Casimir inequalities for a spin-½ Heisenberg strip with three sites, one triangle and one hexagon per cell

Each cell n ∈ ℤ has spins aₙ, bₙ and cₙ of length ½ (ħ = 1), and

H = Σₙ [aₙ·bₙ + 2 (aₙ·cₙ + bₙ·cₙ + cₙ·aₙ₊₂) + aₙ·bₙ₊₁].

Bound the ground-state energy per cell, e, in exact rationals by adding angular momenta.

Bounds and percentage ranges are rounded outwards (lower ends down, upper ends up), but a fraction's decimal after ≈ is rounded to the nearest. The gap and percentages come from the printed bounds.

Averaged over n, let x = ⟨aₙ·bₙ⟩, y = ⟨aₙ·cₙ⟩, z = ⟨aₙ·bₙ₊₁⟩, u = ⟨bₙ·cₙ⟩ and v = ⟨cₙ·aₙ₊₂⟩, so that e = x + 2y + z + 2u + 2v. A block here is two groups of spins, with one coupling inside each and one between them. The pairs in a group of total length A add up to [A(A + 1) − Σs(s + 1)]/2, and groups of lengths A ≥ B have a scalar product in [−B(A + 1), AB]. A block's lowest level is a linear inequality on the means, and a linear program combines these.

Single bonds give x ≥ −3/4, y ≥ −3/4, z ≥ −3/4, u ≥ −3/4 and v ≥ −3/4, so e ≥ −3/4 − 3/2 − 3/4 − 3/2 − 3/2 = −6.

Blocks of three spins:
- (a₁ + b₁ + c₁)² ≥ 3/4 (spin ½ or more) puts its three pairs' sum at or above (3/4 − 3×3/4)/2, so x + y + u ≥ −3/4 (the last optimum had −9/4).
- c₁·(a₁ + a₃) ≥ −½×(1 + 1), so y + v ≥ −1 (was −3/2).
- b₂·(a₁ + c₂) ≥ −½×(1 + 1), so z + u ≥ −1 (was −3/2).
- a₃·(c₁ + b₄) ≥ −½×(1 + 1), so z + v ≥ −1 (was −3/2).
- c₁·(b₁ + a₃) ≥ −½×(1 + 1), so u + v ≥ −1 (was −3/2).
Then e = (x + y + u) + (y + v) + (1/2)(z + u) + (1/2)(z + v) + (1/2)(u + v) ≥ −3/4 − 1 − 1/2 − 1/2 − 1/2 = −13/4 = −3.25. An optimal point is x = 1/4, y = −1/2, z = −1/2, u = −1/2, v = −1/2.

Blocks of four spins:
- a₃·(c₁ + c₃ + b₄) ≥ −½×(3/2 + 1), so y + z + v ≥ −5/4 (was −3/2).
Then e = (x + y + u) + (y + z + v) + (u + v) ≥ −3/4 − 5/4 − 1 = −3. An optimal point is x = 0, y = −1/4, z = −1/2, u = −1/2, v = −1/2. Such blocks of five or six gain nothing in x, y, z, u and v alone.

Bring in the uncoupled p = ⟨bₙ·aₙ₊₂⟩ and q = ⟨aₙ·aₙ₊₂⟩, which must cancel in the end:
- With a₁ + b₁ + a₃ of length ½ or 3/2, 3 c₁·(a₁ + b₁ + a₃) + a₁·b₁ + a₁·a₃ + b₁·a₃ is at least −9/4 − 3/4 = −3 or −15/4 + 3/4 = −3, so x + 3y + 3u + 3v + p + q ≥ −3.
- With a₁ + b₁ of length 0 or 1, −2 a₃·(a₁ + b₁) + a₁·b₁ is at least 0 − 3/4 = −3/4 or −1 + 1/4 = −3/4, so x − 2p − 2q ≥ −3/4.
Then e = (1/3)(x + y + u) + (4/9)(x + 3y + 3u + 3v + p + q) + (2/9)(x − 2p − 2q) + (1/3)(y + z + v) + (1/3)(z + u) + (1/3)(z + v) ≥ −1/4 − 4/3 − 1/6 − 5/12 − 1/3 − 1/3 = −17/6 ≈ −2.8333. An optimal point is x = −1/12, y = −1/4, z = −7/12, u = −5/12, v = −5/12, p = 1/12, q = 1/4.

All two-group blocks of up to six among nine consecutive spins (ordered a₁, b₁, c₁, a₂, …), with 24 unknowns, give e ≥ −2.7727 from 20 inequalities, a separate certificate that is not printed. The uncoupled p and q were picked with hindsight, by trying subsets of the means in this program's certificate.

From above, take products of blocks in which two groups at full length are coupled to their least total spin. The projection theorem gives the moments, and a bond between blocks has their product. Periods of 1, 2 and 3 cells were searched.
- Single spins, repeated every two cells: point a₁, b₁, c₂ up and c₁, a₂, b₂ down. Then x = 1/4, y = −1/4, z = −1/4, u = −1/4 and v = −1/4, so e ≤ −3/2 = −1.5.
- Pairs, repeated every two cells: couple a₁ with b₂ to a singlet, so that ⟨a₁·b₂⟩ = −3/4; likewise b₁ with c₁; likewise a₂ with c₂. Then x = 0, y = (0 − 3/4)/2 = −3/8, z = (−3/4 + 0)/2 = −3/8, u = (−3/4 + 0)/2 = −3/8 and v = 0, so e ≤ −15/8 = −1.875.
- Up to five spins, repeated every two cells: couple b₁ + a₃ (spin 1) with c₁ to total spin ½, pointing up, so that, for example, ⟨b₁·c₁⟩ = −1/2, ⟨bᶻ₁⟩ = 1/3 and ⟨cᶻ₁⟩ = −1/6; likewise b₂ + a₄ with c₂, pointing down. Then x = 1/9, y = −1/18, z = −1/9, u = −1/2 and v = −1/2, so e ≤ −19/9 ≈ −2.1111.

Numerically, locally translation-invariant density matrices on 11 spins certify e ≥ −2.593 (1 s for the best cluster tried), and a matrix-product state of bond dimension 32 certifies e ≤ −2.461 (1 s). The gap between the rational bounds −2.7727 (from all two-group blocks) and −19/9 is 0.662, about 27% of |e| ≈ 2.461. By the numerical bounds, the rational lower bound's own error is 27 to 48% of that gap.

The matrix-product state has x = 0.1603, y = −0.3057, z = −0.3632, u = −0.4505, v = −0.3732, p = 0.1945 and q = 0.1601 (uncertified). Its excess over −17/6, which includes its own error, is the sum of each inequality's slack times its multiplier:

inequality | slack | multiplier | product
x + y + u ≥ −3/4 | 0.1541 | 1/3 | 0.0514
x + 3y + 3u + 3v + p + q ≥ −3 | 0.1267 | 4/9 | 0.0563
x − 2p − 2q ≥ −3/4 | 0.2011 | 2/9 | 0.0447
y + z + v ≥ −5/4 | 0.2079 | 1/3 | 0.0693
z + u ≥ −1 | 0.1863 | 1/3 | 0.0621
z + v ≥ −1 | 0.2636 | 1/3 | 0.0879

These products, from the rounded means, add up to 0.3717.

With coupling J on the y, u and v bonds, e = x + Jy + z + Ju + Jv. Keep to coupled pairs. Other blocks then matter too:
- a₁·(b₁ + b₂) ≥ −½×(1 + 1), so x + z ≥ −1.
- c₁·(a₁ + b₁ + a₃) ≥ −½×(3/2 + 1), so y + u + v ≥ −5/4.

J | optimal x, y, z, u, v | e ≥
0 to 1 | −1/4, −1/4, −3/4, −1/4, −1/4 | −1 − (3/4)J
1 to 4 | 0, −1/4, −1/2, −1/2, −1/2 | −1/2 − (5/4)J